Nine strictly correlated electrons in a Gaussian cloud

In continuous three-dimensional space, nine electrons have a density ρ ∝ exp(−r²). Pairs at distance d repel with w = 1/d. V is the least mean repulsion of any plan, a joint distribution of the 9 positions with density ρ.

Bounds on V are rounded outwards (lower ones down, upper ones up), and percentages come from the printed numbers unless stated otherwise.

A first bound uses only ∫r²ρ = 9·1.5 = 13.5. As Σ_{i<j} d² = 9Σ|r_i|² − |Σr_i|², the mean d² of the 36 pairs is at most (1/4)·13.5 = 3.375, and since w is falling and convex in d², V is at least 36 times w at that d²: V ≥ 19.5.

Upper bounds. The mean number N(r) within r is 1, 2, … at r = 0.562, 0.741, 0.885, 1.02, 1.16, 1.30, 1.48, 1.73. Cut ρ into 1800 thin shells of equal weight, deal them into 200 equally likely configurations, optimize each one's angles and rotate it at random. Placing electrons at N(r) = t, 1 + t, 2 + t, … for 0 < t < 1 gives V ≤ 23.037, the zigzag t, 2 − t, 2 + t, 4 − t, 4 + t, … gives 22.974, and annealing the deal gives 22.957 (5 s).

Lower bounds. Suppose w ≥ g = u(r) + u(r′) + Σ_{l≤L} K_l(r, r′) P_l(cos θ) at all radii and mutual angles θ, where each kernel K_l is positive semidefinite. Summed over all pairs and self-pairs, its term is a sum of squared multipole moments, which average at least those of ρ (zero for l > 0). So V ≥ 8∫ρu + ½∬ρρK₀ − ½Σ∫ρK_l(r, r). A semidefinite program finds g in 18 radial splines, and interval arithmetic checks it everywhere, lowering it slightly where needed. Gaps to the best plan are relative to its repulsion:
L | unknowns | V ≥ | gap | time | g at r = r′ = 1.1
0 | 171 | 17.362 | 24% | 3 s | 0.455
1 | 342 | 22.107 | 3.7% | 5 s | 0.639 + 0.260 cos θ
2 | 513 | 22.810 | 0.64% | 6 s | 0.694 + 0.345 cos θ + 0.105 P₂
3 | 684 | 22.918 | 0.17% | 7 s | 0.724 + 0.396 cos θ + 0.165 P₂ + 0.041 P₃
4 | 855 | no gain | 0.17% | 9 s | 0.724 + 0.397 cos θ + 0.165 P₂ + 0.041 P₃
Terms of g under 0.0005 in size are left out.

So 22.918 ≤ V ≤ 22.957. What follows is uncertified. In the best plan, multipole fluctuations account for 7% of the unrounded gap (l = 1) and 18% (l = 2). The rest is any other l, w − g on the plan's pairs, and discretization.

The bound's derivative approximates the Kantorovich potential v = δV/δρ; a trap −v would balance the repulsion. The last three columns are averages over the best plan, for an electron at r and for the count within r:
r | N(r) | ρ | v − v(2.2) | r² × outward force | distance to nearest neighbour | count's variance
0.32 | 0.21 | 1.5 | 4.11 | 0.17 | 0.98 | 0.17
0.47 | 0.62 | 1.3 | 3.83 | 0.48 | 1.0 | 0.24
0.65 | 1.45 | 1.1 | 3.41 | 1.07 | 1.0 | 0.25
0.79 | 2.33 | 0.87 | 3.03 | 1.73 | 1.0 | 0.28
0.91 | 3.18 | 0.71 | 2.70 | 2.31 | 1.1 | 0.52
1 | 3.85 | 0.59 | 2.46 | 2.75 | 1.1 | 0.31
1.1 | 4.59 | 0.48 | 2.19 | 3.23 | 1.1 | 0.24
1.3 | 5.97 | 0.30 | 1.67 | 4.11 | 1.2 | 0.55
1.4 | 6.57 | 0.23 | 1.44 | 4.50 | 1.2 | 0.51
1.6 | 7.53 | 0.12 | 1.00 | 5.17 | 1.3 | 0.29
1.9 | 8.41 | 0.044 | 0.450 | 5.97 | 1.5 | 0.24
2.2 | 8.81 | 0.013 | 0 | 6.56 | 1.7 | 0.16

How closely the rounded series for g follow w at r = r′ = 1.1:
θ | w | L = 1 | L = 2 | L = 4
15° | 3.482 | 0.890 | 1.122 | 1.289
30° | 1.756 | 0.864 | 1.058 | 1.184
45° | 1.188 | 0.823 | 0.964 | 1.039
60° | 0.909 | 0.769 | 0.853 | 0.884
75° | 0.747 | 0.706 | 0.741 | 0.747
90° | 0.643 | 0.639 | 0.642 | 0.642
105° | 0.573 | 0.572 | 0.563 | 0.569
120° | 0.525 | 0.509 | 0.508 | 0.523
150° | 0.471 | 0.414 | 0.461 | 0.470
180° | 0.455 | 0.379 | 0.454 | 0.451

Each program's dual is a relaxed pair distribution. In any plan 9 + 2⟨Σ_{i<j} P_l(cos θ)⟩ is a mean square, but these distributions need to keep it nonnegative only for l ≤ L:
l | L = 1 | L = 2 | L = 4 | plan
1 | 0.3 | 0.1 | 0.04 | 0.02
2 | −23 | 1.2 | 1.4 | 1.0
3 | 21 | −12 | 0.3 | 0.1
4 | 27 | 37 | 11 | 16
5 | −3 | −1.3 | 19 | 12
6 | −0.7 | 17 | 8 | 8

Some of the plan's configurations, as radii and angles from the outermost, with their repulsion before rounding:
2.4 at 0°, 1.4 at 152°, 1.3 at 118°, 1.1 at 97°, 1.1 at 96°, 0.98 at 73°, 0.97 at 72°, 0.72 at 32°, 0.25 at 178°: repulsion 22.9
2.1 at 0°, 1.5 at 141°, 1.4 at 122°, 1.2 at 102°, 1.1 at 93°, 0.91 at 72°, 0.87 at 67°, 0.69 at 42°, 0.36 at 179°: repulsion 23.0
1.9 at 0°, 1.6 at 137°, 1.5 at 120°, 1.2 at 102°, 1.1 at 93°, 0.89 at 73°, 0.82 at 67°, 0.66 at 45°, 0.44 at 179°: repulsion 23.0
1.8 at 0°, 1.6 at 133°, 1.5 at 120°, 1.2 at 103°, 1.1 at 93°, 0.87 at 73°, 0.77 at 66°, 0.64 at 49°, 0.49 at 180°: repulsion 23.0
1.8 at 0°, 1.7 at 134°, 1.5 at 112°, 1.3 at 106°, 1.0 at 88°, 0.94 at 80°, 0.74 at 66°, 0.58 at 47°, 0.54 at 180°: repulsion 23.0